Is there a gap in a qutrit chain with the moves 01 ↔ 10, 02 ↔ 20 and 12 ↔ 21?

Each site of an infinite chain has the states |0⟩, |1⟩, |2⟩, and H = Σhᵢ, where hᵢ acts on 2 consecutive sites as 3P₁ + 3P₂ + P₃ + P₄, with orthogonal projectors on
P₁: 3|01⟩ − |10⟩
P₂: |02⟩ − 3|20⟩
P₃: |12⟩ − 2|21⟩
P₄: the span of |11⟩, |22⟩
Bound Δ, the infimum of the positive spectrum over all finite defects and domain walls between zero-energy states.

All bounds are rounded outwards (lower ones down, upper ones up). The percentage width comes from the printed bounds.

The moves conserve the counts N(1) and N(2). Up to period 3, the repeating pattern on which no term acts is 0.

Upper bounds. H maps a finite defect in such patterns only to other shapes and positions of it, and any positive level among these is at least Δ (z is the Bloch phase per step, tried at ±1). A search of hundreds of defects for low levels gave these examples:
- …000 1 000… only hops, in steps of 1. On it 10H = 30 − 9z − 9z⁻¹. At z = 1 this is 6/5.
- …000 12 000… reaches more than 1000 shapes. Keeping 3, 10, 40, 200, 1000 of them, always adding the narrowest neighbour (widths up to 3, 6, 21, 101, 501), and minimizing ⟨H²⟩/⟨H⟩, which ignores zero modes, gives Δ ≤ 1.37, 0.6653, 0.6637, 0.6637, 0.6637, the last at z = 1.

On 3 sites, h₁+h₂ splits the strings on which it acts into connected classes:
001 010 100 (and 1 more with this spectrum): [[27,−9,0], [−9,30,−9], [0,−9,3]]/10, eigenvalues 0, 21/10, 39/10
011 101 110 (and 1 more with this spectrum): [[37,−9,0], [−9,30,−9], [0,−9,13]]/10, characteristic polynomial 100x³ − 800x² + 1819x − 1038, eigenvalues 0.863, 2.73, 4.41
012 021 102 120 201 210: [[29,−4,−9,0,0,0], [−4,11,0,0,−9,0], [−9,0,6,−9,0,0], [0,0,−9,29,0,−4], [0,−9,0,0,54,−9], [0,0,0,−4,−9,11]]/10, characteristic polynomial x(100x² − 400x + 303)(100x³ − 1000x² + 2703x − 1494), eigenvalues 0, 0.741, (20 − √97)/10, (20 + √97)/10, 3.51, …
111 (and 1 more with this spectrum): 2
112 121 211 (and 1 more with this spectrum): [[6,−2,0], [−2,5,−2], [0,−2,9]]/5, eigenvalues 3/5, 7/5, 2

A short certificate, checked exactly, is M = 0.5{h₁,h₂} + 0.5{h₂,h₃} + {h₁,h₃} + ΣᵢΣ_P aᵢ(P) g(P) Pᵢ ≥ 0, where h = Σg(P) P:
projector | g | a₁, a₂, a₃ | g − Σa
P₁ | 3 | 0.45, 1.9, 0.15 | 0.5
P₂ | 3 | 0.15, 1.9, 0.45 | 0.5
P₃ | 1 | 0.19, 0.1, 0.21 | 0.5
P₄ | 1 | 0.2, 0.05, 0.25 | 0.5
The anticommutators have total weight 1 at each distance up to 2, as in H², and farther terms commute and have products ≥ 0. So the translates of M add up to at most H² − 0.5H, and Δ ≥ 0.5.

Lower bounds. Let εₘ be the least nonzero level of m consecutive terms with open ends. Terms more than 1 apart commute, so their products are ≥ 0, and ‖h‖ ≤ 3. Squaring the block and adding its translates, as Knabe did, then gives Δ ≥ (mεₘ − 3)/(m − 1). Gosset and Mozgunov's weights j(m + 1 − j) on the terms give (28/27)(ε₆ − 9/28) at m = 6. More flexibly, a semidefinite program makes Σᵢⱼhᵢhⱼ/(m − |i − j|) − γΣhᵢ/m + Y⊗1 − 1⊗Y ≥ 0 on the block, where Y acts on the excited states of m − 1 terms, within each class of strings that they connect. Over all translates Y cancels and only distant products are missing, so H² ≥ γH and Δ ≥ γ.
m | largest matrix | εₘ ≥ | in the class of | Knabe | Gosset–Mozgunov | unknowns in Y | γ | seconds
2 | 6 | 3/5 | 112 | none | none | 5 | 0.134 | 0.03
3 | 12 | 0.6245 | 0112 | none | none | 47 | 0.594 | 0.05
4 | 30 | 0.6529 | 00112 | none | 0.0629 | 339 | 0.648 | 0.1
5 | 90 | 0.6606 | 000012 | 0.0757 | 0.253 | 2417 | 0.6612 | 3
6 | 210 | 0.6604 | 0000012 | 0.192 | 0.351 | – | not run | 0.1

What mattered at m = 4. Each version of that inequality is limited by a worst block state (uncertified), whose products at distance 0, 1, … add up to about the best γ, in units of its energy.
version | % of its energy in the leading parts of h | products by distance | γ
Y = 0 | P₃: 53, P₄: 19, P₁: 14, P₂: 14 | 1.558, −1.154, 0.010, 0.001 | 0.415
no products beyond distance 1 | P₃: 80, P₁: 10, P₂: 10 | 1.408, −0.970 | 0.438
full | P₃: 90, P₁: 5, P₂: 5 | 1.193, −0.647, 0.088, 0.015 | 0.648

So 0.6612 ≤ Δ ≤ 0.6637, a width of 0.38% of the upper bound.